Temple's bound with a proved gap for an 11-site piece of the triangular lattice in the Hubbard model

The sites, with one orbital each, lie on a triangular grid:

 1
   2   3   4   5
 6   7   8   9  10
  11

The 18 nearest-neighbour bonds are 1–2–3–4–5, 6–7–8–9–10, 2–6, 2–7, 3–7, 3–8, 4–8, 4–9, 5–9, 5–10, 6–11 and 7–11. The Hamiltonian is H = −t Σ hᵢⱼ + U Σ nᵢ↑nᵢ↓, where hᵢⱼ = Σσ (c†ᵢσ cⱼσ + h.c.) hops along a bond. Here t = 1 and U = 3, so energies are in units of t.

With six electrons and total spin 0, this finite lattice model has 9,075 multiplets, with energies E₀ ≤ E₁ ≤ …. We bound E₀ from both sides, using only products of the Hamiltonian with vectors.

Bounds are rounded outwards: lower ones (including Temple's ρ) down, and upper ones (the mean energies) up. Differences and percentages come from the printed numbers.

Temple's inequality says that a state with mean energy m and variance σ² gives E₀ ≥ m − σ²/(ρ − m), provided that m < ρ ≤ E₁. It follows from ⟨(H − E₀)(H − ρ)⟩ ≥ 0. A Ritz value for E₁ is an upper bound, so it can't serve as ρ. But the repulsion is positive, so no level Eⱼ falls as U grows, and at U = 0 all are known. The one-electron levels are −3.6932, −2.6749, −1.1702, −0.7882, 0.2871, 0.3662, 0.7732, 1.2407, 1.5419, 2 and 2.1175. Listing their occupations from the lowest up, the free singlets begin:

level | occupations | energy
E₀ | 222 | −15.0766
E₁ | 2211 | −14.6946
E₂ | 2202 | −14.3126
E₃ | 22101 | −13.6193
E₄ | 221001 | −13.5402
E₅ | 22011 | −13.2373
E₆ | 2121 | −13.1899
E₇ | 220101 | −13.1582
E₈ | 2210001 | −13.1332
E₉ | 2112 | −12.8079
E₁₀ | 2201001 | −12.7512
E₁₁ | 22100001 | −12.6657
E₁₂ | 221000001 | −12.3645

The free E₁ gives ρ = −14.695, but at U = 3 the best trial state has m = −13.0635237, which is above it. So start from E₁₂ ≥ −12.365 and raise U in steps, with the start and the steps planned from the numerical low spectrum up to the final U. Eⱼ ≥ x means that at most j levels lie below x, so finding i of them in a window under x leaves at most j − i below the window, there and at all larger U. Residuals verify each value to 10⁻⁴ (0.4 s in all, without the planning).

U | known | eigenvalues found below that | conclusion
0.3 | E₁₂ ≥ −12.365 | −12.3747, −12.4820, −12.5346 | E₉ ≥ −12.535
0.65 | E₉ ≥ −12.535 | −12.5471, −12.5942, −12.6892, −12.7542 | E₅ ≥ −12.755
0.9 | E₅ ≥ −12.755 | −12.7626, −12.8724 | E₃ ≥ −12.873
1.9 | E₃ ≥ −12.873 | −12.8892 | E₂ ≥ −12.890
3 | E₂ ≥ −12.890 | −12.9922 | E₁ ≥ −12.993

So ρ = −12.993 is valid at U = 3, whereas such a chain from E₁₀ or E₁₁ is estimated to end near −13.12. The trial states are Lanczos vectors grown from the free ground singlet, which has Σ⟨nᵢ↑nᵢ↓⟩ = 0.0006 + 0.0465 + 0.1203 + 0.0804 + 0.1048 + 0.1162 + 0.0867 + 0.0954 + 0.0962 + 0.0983 + 0.0562 = 0.9016, and so m ≈ −15.0766 + 3×0.9016. The tridiagonal matrix begins with −12.37, −4.29, −0.06, 0.82, 2.82 on its diagonal and 2.25, 3.53, 5.84, 7.00 beside it. Lehmann's bound is Temple's for the vector of the same Krylov space that makes it highest. Widths are shares of the 0.693 that m gains in all.

Lanczos steps | m ≥ E₀ | σ² | ρ − m | Temple | width | Lehmann | width
0 | −12.371 | 5.07 | −0.622 | no bound | – | no bound | –
1 | −12.956 | 0.788 | −0.037 | no bound | – | no bound | –
2 | −13.0238 | 0.195 | 0.0308 | −19.4 | 920% | −18.4 | 776%
3 | −13.0415 | 0.0786 | 0.0485 | −14.67 | 235% | −14.17 | 163%
4 | −13.048 | 0.0395 | 0.055 | −13.77 | 104% | −13.47 | 61%
6 | −13.055 | 0.0148 | 0.062 | −13.30 | 35% | −13.17 | 17%
8 | −13.0585 | 0.00707 | 0.0655 | −13.17 | 16% | −13.098 | 5.7%
10 | −13.05996 | 0.00295 | 0.06696 | −13.105 | 6.5% | −13.076 | 2.3%
12 | −13.0605 | 0.00151 | 0.0675 | −13.083 | 3.2% | −13.0675 | 1.0%
15 | −13.0610 | 0.00131 | 0.0680 | −13.081 | 2.9% | −13.0640 | 0.43%
20 | −13.06299 | 0.00229 | 0.06999 | −13.096 | 4.8% | −13.06356 | 0.082%
25 | −13.063515 | 0.000051 | 0.070515 | −13.06424 | 0.10% | −13.063548 | 0.0048%
30 | −13.0635237 | 0.00000055 | 0.0705237 | −13.063532 | 0.0012% | −13.063528 | 0.00062%

Taking E₀ ≈ −13.0635237, after eight steps the upper bound is off by 0.0050 and Temple's by 0.11. The inequality allows the admixed states to sit at ρ, 0.0705 above E₀, while their typical excitation energy σ²/(m − E₀) is 0.00707/0.0050 ≈ 1.4. Temple's last bound is −13.063532, and Lehmann's best gives −13.063528 ≤ E₀ ≤ −13.0635237. This singlet is nondegenerate, with the next at least 0.0705237 higher.